Three-index conditions on a few orbitals: sulfur tetrafluoride (SF₄) with S–F1 at 2.5 Å, (6e, 6o)

The model geometry is C2v, with these bond lengths in Å: S–F1, S–F3 1.69; S–F2, S–F4 1.62. Angles: F1–S–F2 89°, F2–S–F4 100°. From there S–F1 is set to 2.5 Å, the pieces moving rigidly. H is the Coulomb Hamiltonian of 6 electrons in the 6 natural orbitals of a ¹A′ CASSCF/6-31G solution, with 23 inner orbitals (16 a′, 7 a″) kept full. This finite model is defined by its integrals in double precision, and its lower bounds say nothing about the continuum.

Orbitals (Cs labels; main atomic weights):
1 (a′): σ(S–F2, S–F4); F2/F4 2p 64%, S 3p 32%
2 (a″): σ(S–F2, S–F4); F2/F4 2p 74%, S 3p 23%
3 (a′): mixed; F1 2p 65%, S 3p 22%
4 (a′): σ*(S–F1, S–F3); S 3p 46%, F1 2p 33%
5 (a′): σ*(S–F); S 3p 37%, F2/F4 2p 27%, non-valence 12%
6 (a″): σ*(S–F2, S–F4); S 3p 57%, F2/F4 2p 25%, non-valence 13%

The determinant Φ with occupations |222000⟩ lies at −794.7790 hartree. E is H's lowest singlet eigenvalue, in millihartree (mEh) from there, and −E will be called the correlation energy. On which orbitals must T1 and T2′ be imposed to mend the DQG lower bound?

Energy bounds are rounded outwards (lower ones down, upper ones up). The gaps and percentages that follow come from the printed numbers.

⟨H⟩ is linear in the one- and two-electron density matrices (the moments), so its minimum under conditions that every state obeys is a lower bound, here certified in interval arithmetic. The minimizing moments are called the optimum. With annihilators a, occupations n = a†a and their total N, ⟨B†B⟩ ≥ 0 for any linear combination B of monomials aa (D), a†a† (Q) or a†a (G). For aaa (T1) or a†aa (T2), the three-electron terms cancel in ⟨B†B + BB†⟩ ≥ 0. T2′ is ⟨B†B + CC†⟩ ≥ 0, where C is of type a†aa and B adds single annihilators to it. The moments are spin-invariant, and obey the sum rules ⟨X(N − 6)⟩ = ⟨XS_z⟩ = 0 for X = 1 or a†a.

Full CI (95 ¹A′ functions) gives a state Ψ with the leading weights |222000⟩ 0.815, |220200⟩ 0.140, |112011⟩ 0.015, |202002⟩ 0.0053, |022020⟩ 0.0048, |202020⟩ 0.0036 and occupations 1.957, 1.955, 1.705, 0.298, 0.043, 0.042. Ψ proves E ≤ −155.3008 and is numerically exact, so a lower bound's gap to that is its own slack. DQG gives E ≥ −157.74 in 0.05 s, a gap of 2.4392 mEh, or 1.6% of the correlation energy.

Restricted to k orbitals, T1 and T2′ are matrices with one row for each operator, or k(2k² − k + 1) spin-adapted rows. The DQG optimum, with (uncertified) occupations 1.954, 1.955, 1.701, 0.301, 0.044, 0.045, violates them by over 10⁻⁵ on 2 of the 15 pairs, 15 of the 20 triples and 15 of the 15 quadruples of orbitals. An eigenvalue is the least value of a condition's mean square over B with coefficients of norm 1. Each line below adds the conditions on one of the most violated sets to DQG, or on all sets of a size at once, as separate matrices.
orbitals | rows | lowest eigenvalue | E ≥ | DQG gap closed
{1,2} | 14 | −0.00034 | −157.73 | 0.4%
{1,3} | 14 | −0.00027 | −157.74 | 0%
{1,2,3} | 48 | −0.0022 | −157.71 | 1.2%
{1,2,6} | 48 | −0.0019 | −157.51 | 9.4%
{2,5,6} | 48 | −0.0018 | −157.67 | 2.9%
{1,3,4,5} | 116 | −0.0052 | −157.205 | 22%
{1,2,5,6} | 116 | −0.0042 | −157.42 | 13%
{1,2,3,4} | 116 | −0.0034 | −157.62 | 4.9%
{1,2,3,6} | 116 | −0.0030 | −157.44 | 12%
all pairs | 210 | – | −157.73 | 0.4%
all triples | 960 | – | −157.34 | 16%
all quadruples | 1740 | – | −156.624 | 46%

Now grow the best of those quadruples, 1 [σ(S–F2, S–F4)], 3 [mixed], 4 [σ*(S–F1, S–F3)] and 5 [σ*(S–F)], by adding each time the orbital that exposes the lowest eigenvalue. The DQG optimum violates T1 on the set. Take B₁ = a₅↑a₃↑a₁↑ and B₂ = a₄↑a₃↑a₁↑ (braces are anticommutators).
rounded mean of | Ψ | DQG
{B₁†, B₁} = n₁↑n₃↑n₅↑ + (1−n₁↑)(1−n₃↑)(1−n₅↑) = 1 − n₁↑ − n₃↑ − n₅↑ + n₁↑n₃↑ + n₁↑n₅↑ + n₃↑n₅↑ | 0.0091 | 0.0066
{B₂†, B₂} = n₁↑n₃↑n₄↑ + (1−n₁↑)(1−n₃↑)(1−n₄↑) | 0.0011 | −0.0003
{B₁†, B₂} = [n₁↑n₃↑ − (1−n₁↑)(1−n₃↑)]a†₅↑a₄↑ = −(1 − n₁↑ − n₃↑)a†₅↑a₄↑ | 0.0029 | 0.0029
The last column's −0.0003 for B₂ is already impossible, and the cross term makes it worse. For B = B₁ − 2B₂, ⟨B†B + BB†⟩ = 0.0066 − 4×0.0003 − 4×0.0029 = −0.0062, against 0.0019 in Ψ.
The DQG optimum violates T2′ on the set. Take B₁ = a†₃↓a₄↓a₁↑ and B₂ = a†₃↓a₅↓a₃↑.
rounded mean of | Ψ | DQG
{B₁†, B₁} = n₁↑(1−n₃↓)n₄↓ + (1−n₁↑)n₃↓(1−n₄↓) = n₃↓ − n₁↑n₃↓ + n₁↑n₄↓ − n₃↓n₄↓ | 0.1608 | 0.1652
{B₂†, B₂} = n₃↑(1−n₃↓)n₅↓ + (1−n₃↑)n₃↓(1−n₅↓) | 0.0007 | 0.0005
{B₁†, B₂} = [(1−n₃↓) + n₃↓]a†₁↑a†₄↓a₅↓a₃↑ = a†₁↑a†₄↓a₅↓a₃↑ | 0.0034 | 0.0123
In the last column the cross term's size exceeds the Cauchy–Schwarz limit √(0.1652×0.0005) = 0.0091. For B = B₁ − 10B₂, ⟨B†B + BB†⟩ = 0.1652 + 100×0.0005 − 20×0.0123 = −0.0308, against 0.1628 in Ψ. With 116 rows on {1,3,4,5} (0.1 s), E ≥ −157.205: 22% of the DQG gap is closed.

Adding orbital 2 or 6 would expose an eigenvalue of −0.0027 or −0.0033, so 6 [σ*(S–F2, S–F4)] is next. The previous optimum violates T1 on the enlarged set. Take B₁ = a₆↓a₆↑a₁↑, B₂ = a₅↑a₄↓a₁↑ and B₃ = a₅↓a₅↑a₁↑.
rounded mean of | Ψ | optimum
{B₁†, B₁} = n₁↑n₆↑n₆↓ + (1−n₁↑)(1−n₆↑)(1−n₆↓) = 1 − n₁↑ − n₆↑ − n₆↓ + n₁↑n₆↑ + n₁↑n₆↓ + n₆↑n₆↓ | 0.01346 | 0.01825
{B₂†, B₂} = n₁↑n₄↓n₅↑ + (1−n₁↑)(1−n₄↓)(1−n₅↑) | 0.01026 | 0.00883
{B₃†, B₃} = n₁↑n₅↑n₅↓ + (1−n₁↑)(1−n₅↑)(1−n₅↓) | 0.00919 | 0.00722
{B₁†, B₂} = [n₁↑ + (1−n₁↑)]a†₆↑a†₆↓a₅↑a₄↓ = a†₆↑a†₆↓a₅↑a₄↓ | −0.00284 | −0.00290
{B₁†, B₃} = [n₁↑ + (1−n₁↑)]a†₆↑a†₆↓a₅↓a₅↑ = a†₆↑a†₆↓a₅↓a₅↑ | 0.00973 | 0.01148
{B₂†, B₃} = −[n₁↑n₅↑ − (1−n₁↑)(1−n₅↑)]a†₄↓a₅↓ = (1 − n₁↑ − n₅↑)a†₄↓a₅↓ | 0.00048 | 0.00072
For B = 2B₁ + B₂ − 3B₃, the last column gives ⟨B†B + BB†⟩ = 4×0.01825 + 0.00883 + 9×0.00722 − 4×0.00290 − 12×0.01148 − 6×0.00072 = −0.00687, against 0.01581 in Ψ.
The previous optimum violates T2′ on the enlarged set. Take B₁ = a†₆↓a₅↑a₄↑ and B₂ = a†₅↓a₆↑a₄↑.
rounded mean of | Ψ | optimum
{B₁†, B₁} = n₄↑n₅↑(1−n₆↓) + (1−n₄↑)(1−n₅↑)n₆↓ = n₆↓ + n₄↑n₅↑ − n₄↑n₆↓ − n₅↑n₆↓ | 0.0100 | 0.0124
{B₂†, B₂} = n₄↑(1−n₅↓)n₆↑ + (1−n₄↑)n₅↓(1−n₆↑) | 0.0101 | 0.0094
{B₁†, B₂} = −[n₄↑ + (1−n₄↑)]a†₅↑a†₅↓a₆↓a₆↑ = −a†₅↑a†₅↓a₆↓a₆↑ | −0.0097 | −0.0115
In the last column the cross term's size exceeds the Cauchy–Schwarz limit √(0.0124×0.0094) = 0.0108. For B = B₁ + B₂, ⟨B†B + BB†⟩ = 0.0124 + 0.0094 − 2×0.0115 = −0.0012, against 0.0007 in Ψ. With 230 rows on {1,3,4,5,6} (0.2 s), E ≥ −156.792: 39% of the DQG gap is closed.

Orbital 2 [σ(S–F2, S–F4)] comes last. The previous optimum violates T1 on the enlarged set. Take B₁ = a₆↑a₁↓a₁↑ and B₂ = a₆↑a₂↓a₂↑.
rounded mean of | Ψ | optimum
{B₁†, B₁} = n₁↑n₁↓n₆↑ + (1−n₁↑)(1−n₁↓)(1−n₆↑) = 1 − n₁↑ − n₁↓ − n₆↑ + n₁↑n₁↓ + n₁↑n₆↑ + n₁↓n₆↑ | 0.0135 | 0.0162
{B₂†, B₂} = n₂↑n₂↓n₆↑ + (1−n₂↑)(1−n₂↓)(1−n₆↑) | 0.0089 | 0.0080
{B₁†, B₂} = [n₆↑ + (1−n₆↑)]a†₁↑a†₁↓a₂↓a₂↑ = a†₁↑a†₁↓a₂↓a₂↑ | 0.0107 | 0.0124
In the last column the cross term's size exceeds the Cauchy–Schwarz limit √(0.0162×0.0080) = 0.0114. For B = 2B₁ − 3B₂, ⟨B†B + BB†⟩ = 4×0.0162 + 9×0.0080 − 12×0.0124 = −0.0120, against 0.0057 in Ψ.
The previous optimum violates T2′ on the enlarged set. Take B₁ = a†₁↓a₅↑a₂↑, B₂ = a†₂↓a₅↑a₁↑ and B₃ = a†₁↓a₆↑a₁↑.
rounded mean of | Ψ | optimum
{B₁†, B₁} = (1−n₁↓)n₂↑n₅↑ + n₁↓(1−n₂↑)(1−n₅↑) = n₁↓ − n₁↓n₂↑ − n₁↓n₅↑ + n₂↑n₅↑ | 0.0134 | 0.0156
{B₂†, B₂} = n₁↑(1−n₂↓)n₅↑ + (1−n₁↑)n₂↓(1−n₅↑) | 0.0093 | 0.0093
{B₃†, B₃} = n₁↑(1−n₁↓)n₆↑ + (1−n₁↑)n₁↓(1−n₆↑) | 0.0106 | 0.0083
{B₁†, B₂} = −[n₅↑ + (1−n₅↑)]a†₂↑a†₂↓a₁↓a₁↑ = −a†₂↑a†₂↓a₁↓a₁↑ | −0.0107 | −0.0124
{B₁†, B₃} = [(1−n₁↓) + n₁↓]a†₂↑a†₅↑a₆↑a₁↑ = a†₂↑a†₅↑a₆↑a₁↑ | −0.0112 | −0.0117
{B₂†, B₃} = −[n₁↑ + (1−n₁↑)]a†₁↓a†₅↑a₆↑a₂↓ = −a†₁↓a†₅↑a₆↑a₂↓ | 0.0090 | 0.0074
For B = 3B₁ + 2B₂ + 2B₃, the last column gives ⟨B†B + BB†⟩ = 9×0.0156 + 4×0.0093 + 4×0.0083 − 12×0.0124 − 12×0.0117 + 8×0.0074 = −0.0192, against 0.0094 in Ψ. With 402 rows on {1,2,3,4,5,6} (0.4 s), E ≥ −155.3258: 99% of the DQG gap is closed, and 0.0250 mEh (0.016% of the correlation energy) is left.

Leaving one orbital out loses part of the full gain, from DQG to T1 and T2′ on all orbitals:
orbital | occupation in Ψ | E ≥ | share of the full gain lost
1 [σ(S–F2, S–F4)] | 1.957 | −156.895 | 65%
2 [σ(S–F2, S–F4)] | 1.955 | −156.792 | 61%
3 [mixed] | 1.705 | −156.801 | 61%
4 [σ*(S–F1, S–F3)] | 0.298 | −156.805 | 61%
5 [σ*(S–F)] | 0.043 | −157.072 | 72%
6 [σ*(S–F2, S–F4)] | 0.042 | −156.758 | 59%